Which solvable potential comes closest to a harmonic trap with a Gaussian dimple?

In the continuum in three dimensions, H = −½∇² + V(r) (ħ = 1, unit mass), with V(r) = r²/2 − 20e^(−2r²). With n radial nodes, bound the levels (n = 0, ℓ = 0), (n = 0, ℓ = 1), (n = 1, ℓ = 1) and (n = 2, ℓ = 0) by pointwise comparison with solvable potentials. Errors, in brackets, are relative to the kinetic energy.

Bounds are rounded outwards (lower ones down, upper ones up). Errors and the gap come from the printed numbers.

Let U be V plus the centrifugal term. If U − W ≥ c everywhere, min–max puts each level above c plus W's level, and U − W ≤ c puts it below. Each c is proved in interval arithmetic, for rounded parameters. Only some of the forms tried are listed. On each side the last is the best, leaving aside any that barely improves on a simpler one. Errors are measured from the middle of the node count's interval.

For n = 0, ℓ = 0, U = r²/2 − 20e^(−2r²), and a validated node count gives −8.440 < E < −8.439, with a kinetic energy near 4.76.
- The Coulomb form, W = ½[s(s − 1)/r² − b/r], has the level ½[−b²/(2n + 2s)²]. With s = 1 and b = 5.67: W = −2.835/r and U − W ≥ −7.496, tightest at r ≈ 0.36. Adding ½[−(5.67/2)²] ≈ −4.019 gives E ≥ −11.52 (65%).
- The Pöschl–Teller form, W = ½[α²s(s − 1)/sinh²(αr) − α²b(b + 1) sech²(αr)], has the level ½[−α²(b − s − 2n)²] if b > s + 2n. With α = 1.4, s = 1 and b = 4.3: W = −22.3342 sech²(1.4r) and U − W ≥ 2.127, tightest at r ≈ 0.39 and 1.7. Adding ½[−(1.4·3.3)²] ≈ −10.672 gives E ≥ −8.55 (2.3%).
- From below, the search found no gain from moving s away from 1 in the Coulomb form.
- The oscillator form, W = ½[s(s − 1)/r² + b²r²], has the level ½[b(4n + 2s + 1)]. With s = 1 and b = 7.4: W = 27.38r² and U − W ≤ −18.782, tightest at r ≈ 0.45. Adding ½[7.4·3] ≈ 11.100 gives E ≤ −7.68 (16%).
- From above, the search found no gain from moving s away from 1 in the oscillator form.
The gap is 18%. This is how far the two best curves lie from U:
r | 0.12 | 0.24 | 0.42 | 0.65 | 0.94
probability inside r | 2% | 15% | 50% | 85% | 98%
Pöschl–Teller, below | 0.16 | 0.07 | 0.004 | 0.21 | 0.49
oscillator, above | 1.04 | 0.59 | 0.01 | 1.17 | 8.39

For n = 0, ℓ = 1, U = r²/2 − 20e^(−2r²) + 1/r², and a validated node count gives −2.290 < E < −2.289, with a kinetic energy near 6.14.
- Coulomb, with s = 2 and b = 14.6: W = 1/r² − 7.3/r and U − W ≥ 2.501, tightest at r ≈ 0.55. Adding ½[−(14.6/4)²] ≈ −6.6613 gives E ≥ −4.17 (31%).
- Pöschl–Teller, with α = 1.5, s = 2 and b = 4.03: W = 2.25/sinh²(1.5r) − 22.8047625 sech²(1.5r) and U − W ≥ 2.189, tightest at r ≈ 0.62. Adding ½[−(1.5·2.03)²] ≈ −4.636 gives E ≥ −2.45 (2.6%).
- Oscillator, with s = 2 and b = 5.99: W = 1/r² + 17.94005r² and U − W ≤ −15.958, tightest at r ≈ 0.64. Adding ½[5.99·5] ≈ 14.975 gives E ≤ −0.98 (21%).
- The trigonometric Rosen–Morse form, W = ½[s(s − 1)α²/sin²(αr) − bα cot(αr)], has the level ½[−b²/(2n + 2s)² + α²(n + s)²] inside a wall at π/α. With α = 1.1, s = 2.91 and b = 24.3: W = 3.3626505/sin²(1.1r) − 13.365 cot(1.1r) and U − W ≤ 1.715, tightest at r ≈ 0.36 and 0.81. Adding ½[3.201² − (24.3/5.82)²] ≈ −3.593 gives E ≤ −1.87 (6.8%).

For n = 1, ℓ = 1, U = r²/2 − 20e^(−2r²) + 1/r², and a validated node count gives 2.764 < E < 2.765, with a kinetic energy near 2.84.
- Coulomb, with s = 2 and b = 19.9: W = 1/r² − 9.95/r and U − W ≥ 6.924, tightest at r ≈ 0.66 and 2.1. Adding ½[−(19.9/6)²] ≈ −5.500 gives E ≥ 1.42 (47%).
- Pöschl–Teller, with α = 1.3, s = 1.91 and b = 4.44: W = 1.4686945/sinh²(1.3r) − 20.409792 sech²(1.3r) and U − W ≥ 2.585, tightest at r ≈ 0.40 and 1.8. Adding ½[−(1.3·0.53)²] ≈ −0.237 gives E ≥ 2.34 (15%).
- Oscillator, with s = 2 and b = 1.01: W = 1/r² + 0.51005r² and U − W ≤ −0.046, tightest at r ≈ 2.0. Adding ½[1.01·9] ≈ 4.545 gives E ≤ 4.50 (61%).
- Trigonometric Rosen–Morse, with α = 0.56, s = 2.33 and b = 14.3: W = 0.48590752/sin²(0.56r) − 4.004 cot(0.56r) and U − W ≤ 4.154, tightest at r ≈ 1.3 and 3.9. Adding ½[1.8648² − (14.3/6.66)²] ≈ −0.566 gives E ≤ 3.59 (29%).

For n = 2, ℓ = 0, U = r²/2 − 20e^(−2r²), and a validated node count gives 3.564 < E < 3.565, with a kinetic energy near 3.14.
- Coulomb, with s = 1 and b = 19.9: W = −9.95/r and U − W ≥ 6.924, tightest at r ≈ 0.66 and 2.1. Adding ½[−(19.9/6)²] ≈ −5.500 gives E ≥ 1.42 (68%).
- Pöschl–Teller, with α = 1.1, s = 0.96 and b = 5.56: W = −0.023232/sinh²(1.1r) − 22.066528 sech²(1.1r) and U − W ≥ 3.047, tightest at r ≈ 0.20 and 2.0. Adding ½[−(1.1·0.6)²] ≈ −0.218 gives E ≥ 2.82 (24%).
- Oscillator, with s = 1 and b = 1: W = 0.5r² and U − W ≤ 0, tightest at r = ∞. Adding ½[1·11] ≈ 5.500 gives E ≤ 5.50 (62%).
- Trigonometric Rosen–Morse, with α = 0.66, s = 1.41 and b = 10.2: W = 0.12591018/sin²(0.66r) − 3.366 cot(0.66r) and U − W ≤ 2.937, tightest at r ≈ 0.12, 1.5 and 3.2. Adding ½[2.2506² − (10.2/6.82)²] ≈ 1.414 gives E ≤ 4.36 (25%).

By these comparisons, the step from (n = 1, ℓ = 1) up to (n = 2, ℓ = 0) is between −0.8 and 2.1, which leaves their order open.